Stark shift of 4-chlorobenzonitrile at 3 kV/cm

Treat 4-chlorobenzonitrile (SMILES N#Cc1ccc(Cl)cc1) as a rigid rotor with principal axes a, b and c, ignoring nuclear spin. Its calculated dipole (B3LYP/def2-SVPD) is 3.12 D along the a axis. With no angular momentum about the field, a state is a function of the field's direction n = (x, y, z) in the frame (a, b, c). In GHz, with its rounded rotational constants, a coupling of 0.5034 per D·kV/cm and L = −i n×∇ on the unit sphere,

H = 5.62 L_x² + 0.685 L_y² + 0.611 L_z² − 4.71x.

Bound its lowest eigenvalue E, and how well 3 kV/cm orients the dipole. All claims are about this model, not about experiment.

Bounds, including derived ones and any figure marked "at least", are rounded outwards (lower ones down, upper ones up). Gaps and percentages come from the printed bounds.

The field term alone gives E ≥ −4.71. To use the kinetic energy, take Barta's bound E ≥ min Hψ/ψ with ψ = exp(k·n). The linear part of this local energy is (1.296k_x − 4.71)x, when k_y = k_z = 0, and the rest is −5.62(n×k)_x² − 0.685(n×k)_y² − 0.611(n×k)_z². Cancelling the linear part, with k ≈ (3.63, 0, 0), proves E ≥ −9.05, worse than before. The better choice k = (1.6, 0, 0) has

Hψ/ψ ≈ −2.6364x − 1.5642y² − 1.7536z².

Add 1.754(x² + y² + z² − 1), which is zero, and complete the squares:

1.754(x − 0.7515)² + 0.1898y² + 0.0004z² − 2.7447.

Done in exact fractions, this gives E ≥ −2.745.

From above, k = (1.9, 0, 0) has |⟨n⟩| = coth 2|k| − 1/(2|k|) = 0.737844, with |k| = 1.90000, and energy (0.737844/1.90000)(0.648·1.9² − 4.71·1.9). Hence E ≤ −2.566.

For a convergent ladder, keep the spherical harmonics up to J, and within the rest replace the field term by its minimum, −4.71. That lowers H and leaves only shell J + 1 coupled; higher shells lie above 0.611(J + 2)(J + 3) − 4.71. At J = 0 the coupled levels solve E = −4.71²/[3(−3.414 − E)], the rest of shell 1 lies at 1.521 and 1.595, and the bound is the least of all these.

J | lower | Ritz (upper) | gap/|E| | time
0 | −5.0 | 0 | 194% | 4 ms
1 | −3.4 | −2.1 | 50% | 7 ms
2 | −2.612 | −2.538 | 2.9% | 6 ms
3 | −2.5779 | −2.5756 | 0.089% | 6 ms
4 | −2.577179 | −2.577145 | 0.0013% | 7 ms
5 | −2.5771714 | −2.5771710 | 1.6×10⁻⁵% | 10 ms
6 | −2.5771714 | −2.5771713 | 3.9×10⁻⁶% | 10 ms

So the exponentials miss E by 6.5% from below and 0.43% from above, and the ladder passes them at J = 2 and J = 3. Second-order perturbation theory, −(4.71²/1.296)/3 = −5.71, is too low by at least 3.1. Harmonic libration about the field, with quanta 2.399 and 2.540, gives half their sum less 4.71, or −2.241, too high by at least 0.33.

E is concave in the field, and its slope against the relative field is −4.71⟨cos⟩, for the angle between dipole and field. At 2.97 and 3.03 kV/cm it is at least −2.542551 and −2.611857, against at most −2.577171 midway. So (−2.542551 + 2.577171)/0.01 ≤ 4.71⟨cos⟩ ≤ (−2.577171 + 2.611857)/0.01, and for 4-chlorobenzonitrile ⟨cos⟩ lies in [0.7350, 0.7365]. The next eigenvalue of this H, 1.296 above E without a field, lies in [1.562294, 1.562295] by the last row's matrices, which is 4.13946 to 4.13947 above it.

Gaps and ratios use the printed bounds unless stated. Intermediate decimals and uncertified values are each rounded from full precision, but the libration estimate uses the printed ones. The comparisons with E use the table's best bounds, which are tighter than the worked exponentials'.